Eight strictly correlated electrons in a Gaussian dot with a dome-shaped core

In the continuous plane, eight electrons have a density ρ that is the sum of a part ∝ (1 − r²/4) for r < 2, holding 1, and a part ∝ exp(−r²/9), holding 7. Pairs at distance d repel with w = 1/√(d² + 1). V is the least mean repulsion of any plan, a joint distribution of the 8 positions with density ρ.

Bounds on V are rounded outwards (lower ones down, upper ones up), and percentages come from the printed numbers unless stated otherwise.

A first bound uses only ∫r²ρ = 1·(4/3) + 7·9 = 193/3. As Σ_{i<j} d² = 8Σ|r_i|² − |Σr_i|², the mean d² of the 28 pairs is at most (2/7)·(193/3) ≈ 18.38, and since w is falling and convex in d², V is at least 28 times w at that d²: V ≥ 6.36.

Upper bounds. The mean number N(r) within r is 1, 2, … at r = 0.917, 1.36, 1.77, 2.24, 2.76, 3.36, 4.18. Cut ρ into 1600 thin annuli of equal weight, deal them into 200 equally likely configurations, optimize each one's angles and rotate it at random. Placing electrons at N(r) = t, 1 + t, 2 + t, … for 0 < t < 1 gives V ≤ 8.1315, the zigzag t, 2 − t, 2 + t, 4 − t, 4 + t, … gives 8.1048, and annealing the deal gives 8.0984 (3 s).

Lower bounds. Suppose w ≥ g = u(r) + u(r′) + Σ_{l≤L} K_l(r, r′) cos lθ at all radii and mutual angles θ, where each kernel K_l is positive semidefinite. Summed over all pairs and self-pairs, its term is a sum of squared multipole moments, which average at least those of ρ (zero for l > 0). So V ≥ 7∫ρu + ½∬ρρK₀ − ½Σ∫ρK_l(r, r). A semidefinite program finds g in 18 radial splines, and interval arithmetic checks it everywhere, lowering it slightly where needed. Gaps to the best plan are relative to its repulsion:
L | unknowns | V ≥ | gap | time | g at r = r′ = 2.2
0 | 171 | 6.3989 | 21% | 4 s | 0.222
1 | 342 | 7.7131 | 4.8% | 5 s | 0.303 + 0.106 cos θ
2 | 513 | 8.0213 | 0.95% | 7 s | 0.342 + 0.159 cos θ + 0.039 cos 2θ
3 | 684 | 8.0871 | 0.14% | 8 s | 0.361 + 0.186 cos θ + 0.058 cos 2θ + 0.013 cos 3θ
4 | 855 | 8.0896 | 0.11% | 9 s | 0.366 + 0.194 cos θ + 0.064 cos 2θ + 0.018 cos 3θ + 0.003 cos 4θ
6 | 1197 | 8.0898 | 0.11% | 14 s | 0.366 + 0.193 cos θ + 0.063 cos 2θ + 0.018 cos 3θ + 0.003 cos 4θ
Terms of g under 0.0005 in size are left out.

So 8.0898 ≤ V ≤ 8.0984. What follows is uncertified. In the best plan, multipole fluctuations account for 3% of the unrounded gap (l = 0), 11% (l = 1), 13% (l = 2), 4% (l = 3) and 2% (l = 4). The rest is any other l, w − g on the plan's pairs, and discretization.

The bound's derivative approximates the Kantorovich potential v = δV/δρ; a trap −v would balance the repulsion. The last three columns are averages over the best plan, for an electron at r and for the count within r:
r | N(r) | ρ | v − v(5.7) | outward force | distance to nearest neighbour | count's variance
0.4 | 0.20 | 0.40 | 1.84 | 0.17 | 1.6 | 0.16
0.7 | 0.60 | 0.37 | 1.78 | 0.27 | 1.6 | 0.24
1.1 | 1.39 | 0.33 | 1.65 | 0.38 | 1.7 | 0.24
1.4 | 2.11 | 0.28 | 1.52 | 0.43 | 1.7 | 0.47
1.7 | 2.85 | 0.22 | 1.39 | 0.46 | 1.9 | 0.16
2.1 | 3.71 | 0.15 | 1.20 | 0.48 | 2.0 | 0.23
2.4 | 4.31 | 0.13 | 1.05 | 0.47 | 2.2 | 0.31
2.8 | 5.07 | 0.10 | 0.872 | 0.44 | 2.3 | 0.58
3.3 | 5.91 | 0.074 | 0.666 | 0.39 | 2.5 | 0.19
3.8 | 6.59 | 0.050 | 0.486 | 0.34 | 2.8 | 0.38
4.7 | 7.40 | 0.021 | 0.221 | 0.26 | 3.5 | 0.37
5.7 | 7.81 | 0.0067 | 0 | 0.19 | 4.2 | 0.15

How closely the rounded series for g follow w at r = r′ = 2.2 (rounded and not yet lowered, they can slightly exceed it):
θ | w | L = 1 | L = 2 | L = 4 | L = 6
15° | 0.867 | 0.405 | 0.529 | 0.623 | 0.621
30° | 0.660 | 0.395 | 0.499 | 0.565 | 0.563
45° | 0.511 | 0.378 | 0.454 | 0.487 | 0.487
60° | 0.414 | 0.356 | 0.402 | 0.412 | 0.412
75° | 0.350 | 0.330 | 0.349 | 0.350 | 0.350
90° | 0.306 | 0.303 | 0.303 | 0.305 | 0.306
105° | 0.275 | 0.276 | 0.267 | 0.275 | 0.276
120° | 0.254 | 0.250 | 0.243 | 0.254 | 0.255
150° | 0.229 | 0.211 | 0.224 | 0.228 | 0.229
180° | 0.222 | 0.197 | 0.222 | 0.221 | 0.221

Each program's dual is a relaxed pair distribution. In any plan 8 + 2⟨Σ_{i<j} cos lθ⟩ is a mean square, but these distributions need to keep it nonnegative only for l ≤ L:
l | L = 1 | L = 2 | L = 4 | L = 6 | plan
1 | 0.5 | 0.1 | 0.1 | 0.1 | 0.1
2 | −42 | 2.1 | 0.9 | 0.9 | 0.5
3 | 27 | −30 | 5 | 5 | 5
4 | 45 | 34 | 1.5 | 0.8 | 1.1
5 | −18 | 3 | 18 | 18 | 24
6 | −13 | 26 | 14 | 17 | 7

Some of the plan's configurations, as radii and angles from the outermost, with their repulsion before rounding:
5.2 at 0°, 4.5 at 161°, 2.4 at 80°, 2.3 at 295°, 2.3 at 226°, 1.6 at 13°, 1.4 at 146°, 0.28 at 271°: repulsion 8.01
5.2 at 0°, 4.0 at 98°, 2.8 at 251°, 2.6 at 183°, 1.9 at 318°, 1.6 at 36°, 1.3 at 120°, 0.49 at 244°: repulsion 8.07
6.6 at 0°, 3.4 at 104°, 2.9 at 248°, 2.4 at 178°, 2.0 at 319°, 1.8 at 32°, 0.94 at 110°, 0.64 at 253°: repulsion 7.95
4.3 at 0°, 3.5 at 82°, 3.3 at 242°, 2.8 at 171°, 2.0 at 305°, 1.3 at 24°, 1.2 at 117°, 0.76 at 229°: repulsion 8.20
4.2 at 0°, 3.9 at 132°, 2.9 at 284°, 2.8 at 205°, 2.2 at 65°, 1.2 at 354°, 1.1 at 135°, 0.87 at 248°: repulsion 8.19